Choosing moments to bound the energy of a sawtooth ring of 6 triangles in the attractive Hubbard model

The 12 sites have one orbital each, and the 18 bonds are 1–2–3–4–5–6, 1–6, 1–7, 1–8, 2–7, 2–9, 3–9, 3–10, 4–10, 4–11, 5–11, 5–12, 6–8 and 6–12. The Hamiltonian is H = −t Σ hᵢⱼ + U Σ nᵢ↑nᵢ↓, where hᵢⱼ = Σσ (c†ᵢσ cⱼσ + h.c.) hops along a bond. Here t = 1 and U = −4, so energies are in units of t.

E₀ is the lowest energy of this finite lattice model with 12 electrons. Which of eight families of constraints raise a lower bound on it most cheaply?

Bounds are rounded outwards (lower ones down, upper ones up). Unless stated otherwise, gaps and percentages come from the printed numbers.

The one-electron levels are −3.236, −2.303 (twice), −0.618 (twice), 0, 1.236, 1.303 (twice), 1.618 (twice) and 2, so 12 free electrons close a shell below a gap of 1.236, at a total of −18.16. With the interaction, the best determinant found gives E₀ ≤ −31.462, and a Lanczos vector of spin 0 over 853,776 determinants gives E₀ ≤ −33.377. Their difference, 1.915, serves as the correlation energy.

A ground state makes the matrix ⟨A†B⟩ positive semidefinite for A, B in any list of operators, and has ⟨A†(Σnᵢ − 12)⟩ = 0, so the least ⟨H⟩ under these conditions is a lower bound. The first list has 1, cᵢσ, nᵢ, nᵢ↑nᵢ↓, cᵢ↑cᵢ↓, the spins Sᵢ and their adjoints. Averaging over spin rotations and the 12 permutations of the sites that preserve H leaves 61 unknown moments, and the bound is −42.156, which up to rounding is the free value plus U for six pairs. No state has the optimal moments found. They make site 1 empty, single and double with probabilities p₀ = 0.574, p₁ = 0.000 and p₂ = 0.426, for which Cauchy–Schwarz limits √(⟨h₁₂⟩² + ⟨h₁₆⟩² + ⟨h₁₇⟩² + ⟨h₁₈⟩²) to √(8p₁)(√p₀ + √p₂) = 0.00, yet they have √(0.724² + 0.724² + 1.151² + 1.151²) = 1.92.

At site 1 the equations of motion are
  [c₁↑, H] = −c₂↑ − c₆↑ − c₇↑ − c₈↑ − 4n₁↓c₁↑,
  [n₁↓c₁↑, H] = −4n₁↓c₁↑ − (n₁↓c₂↑ − S⁻₁c₂↓ + c†₂↓c₁↑c₁↓) − (n₁↓c₆↑ − S⁻₁c₆↓ + c†₆↓c₁↑c₁↓) − (n₁↓c₇↑ − S⁻₁c₇↓ + c†₇↓c₁↑c₁↓) − (n₁↓c₈↑ − S⁻₁c₈↓ + c†₈↓c₁↑c₁↓).
They suggest some of these eight candidates, each taken together with adjoints, spin-rotated images and i ↔ j:
- Hubbard operators: nᵢ↓cᵢ↑ on the 12 sites
- bond hops: c†ᵢσ cⱼσ′ on the 18 bonds
- spin-dressed electrons: Sᶻᵢcⱼ↑ + S⁻ᵢcⱼ↓ on the 18 bonds
- pair-dressed holes: c†ⱼ↓cᵢ↑cᵢ↓ on the 18 bonds
- spin-3/2 operators: S⁺ᵢcⱼ↓ on the 18 bonds
- spin twists: Sᵢ×Sⱼ on the 18 bonds
- distant pair dressings: c†ₖ↓cᵢ↑cᵢ↓ on the 24 pairs i, k two bonds apart
- two-site density matrices: ρ ⪰ 0 on the 18 bonds

Each round tries every candidate left. The table gives the share of the remaining gap that it closes, and in brackets the moments that it adds. Of those that close at least 2% and a third of the round's largest share, the best per added moment is kept. A row ends when its family is kept. We stop after six rounds. Figures for sets whose bounds aren't printed use unrounded values.

candidate | round 1 | round 2 | round 3 | round 4 | round 5 | round 6
Hubbard operators | 87% (21) | 77% (16)
bond hops | 82% (114) | 73% (111) | 19% (111) | 8% (100) | 0.4% (100) | 16% (90)
spin-dressed electrons | 61% (94) | 33% (89) | 32% (116)
pair-dressed holes | 0% (90) | 27% (87) | 24% (117) | 30% (190) | 14% (190)
spin-3/2 operators | 0% (74) | 9% (70) | 0% (70) | 26% (44)
spin twists | 0% (18) | 10% (18) | 0% (18) | 0% (18) | 0% (18) | 0% (18)
distant pair dressings | 0% (141) | 3% (141) | 8% (177) | 8% (286) | 5% (286) | 13% (390)
two-site density matrices | 43% (5)

round | added | moments | largest block | seconds for the kept set | E₀ ≥ | gap/correlation energy
1 | two-site density matrices | 66 | 8 | 0.04 | −38.413 | 263%
2 | Hubbard operators | 82 | 8 | 0.05 | −34.541 | 61%
3 | spin-dressed electrons | 198 | 17 | 0.1 | −34.164 | 41%
4 | spin-3/2 operators | 242 | 17 | 0.2 | −33.961 | 30%
5 | pair-dressed holes | 432 | 26 | 0.4 | −33.882 | 26%
6 | bond hops | 522 | 26 | 0.6 | −33.803 | 22%

The pair-dressed holes work together with the two-site density matrices: they raise the bound by under 0.001 in round 1, but by 1.344 in round 2. Once the Hubbard operators are in, the gain from bond hops falls from 3.695 to 0.216. Leaving one family out of the final set multiplies its gap by 1.00 (two-site density matrices), 1.70 (Hubbard operators), 1.47 (spin-dressed electrons), 1.03 (spin-3/2 operators), 1.37 (pair-dressed holes) and 1.19 (bond hops).

Here are some uncertified moments of the optima found, beside the symmetry-averaged trial state's. Some spin correlations are left out.

moment | round 1 | round 2 | round 6 | trial state
⟨n₁⟩ | 0.884 | 0.857 | 0.792 | 0.726
⟨n₇⟩ | 1.116 | 1.143 | 1.208 | 1.274
⟨n₁↑n₁↓⟩ | 0.356 | 0.308 | 0.263 | 0.222
⟨n₇↑n₇↓⟩ | 0.491 | 0.493 | 0.512 | 0.530
⟨h₁₂⟩ | 0.797 | 0.696 | 0.700 | 0.641
⟨h₁₇⟩ | 1.110 | 0.929 | 0.919 | 0.957
⟨S₁·S₂⟩ | – | – | −0.037 | −0.035
⟨S₁·S₇⟩ | – | – | −0.057 | −0.064

The mean occupations per one-electron orbital, each rounded on its own, are:

level | round 1 | round 2 | round 6 | trial state
−3.236 | 1.994 | 1.958 | 1.909 | 1.896
−2.303 | 1.996 | 1.927 | 1.881 | 1.863
−0.618 | 1.999 | 1.698 | 1.733 | 1.768
0.000 | 2.000 | 1.404 | 1.596 | 1.728
1.236 | 0.006 | 0.325 | 0.341 | 0.272
1.303 | 0.004 | 0.292 | 0.291 | 0.241
1.618 | 0.001 | 0.188 | 0.138 | 0.144
2.000 | 0.000 | 0.104 | 0.067 | 0.072

With the multipliers checked in interval arithmetic, the families kept give −33.803 ≤ E₀ ≤ −33.377. For other values of U, here is the bracket with the first list and Hubbard operators, and the share of it that one more family closes.

U | −8 | −2 | 1 | 2 | 4 | 8 | 16
E₀ ≤ | −53.409 | −25.031 | −15.267 | −12.724 | −8.611 | −4.397 | −2.231
E₀ ≥ | −55.125 | −25.499 | −15.434 | −13.346 | −10.441 | −7.117 | −4.166
bond hops | 6% | 0.3% | 1% | 10% | 18% | 20% | 21%
spin-dressed electrons | 18% | 48% | 73% | 73% | 67% | 66% | 76%
pair-dressed holes | 27% | 21% | 11% | 9% | 7% | 6% | 4%
spin-3/2 operators | 0% | 0% | 0% | 0% | 0% | 0% | 0%
spin twists | 0% | 0% | 0% | 0% | 0% | 0% | 0%
distant pair dressings | 4% | 8% | 5% | 2% | 1% | 0.2% | <0.1%
two-site density matrices | 0% | 0% | 0% | 0% | 0% | 1% | 3%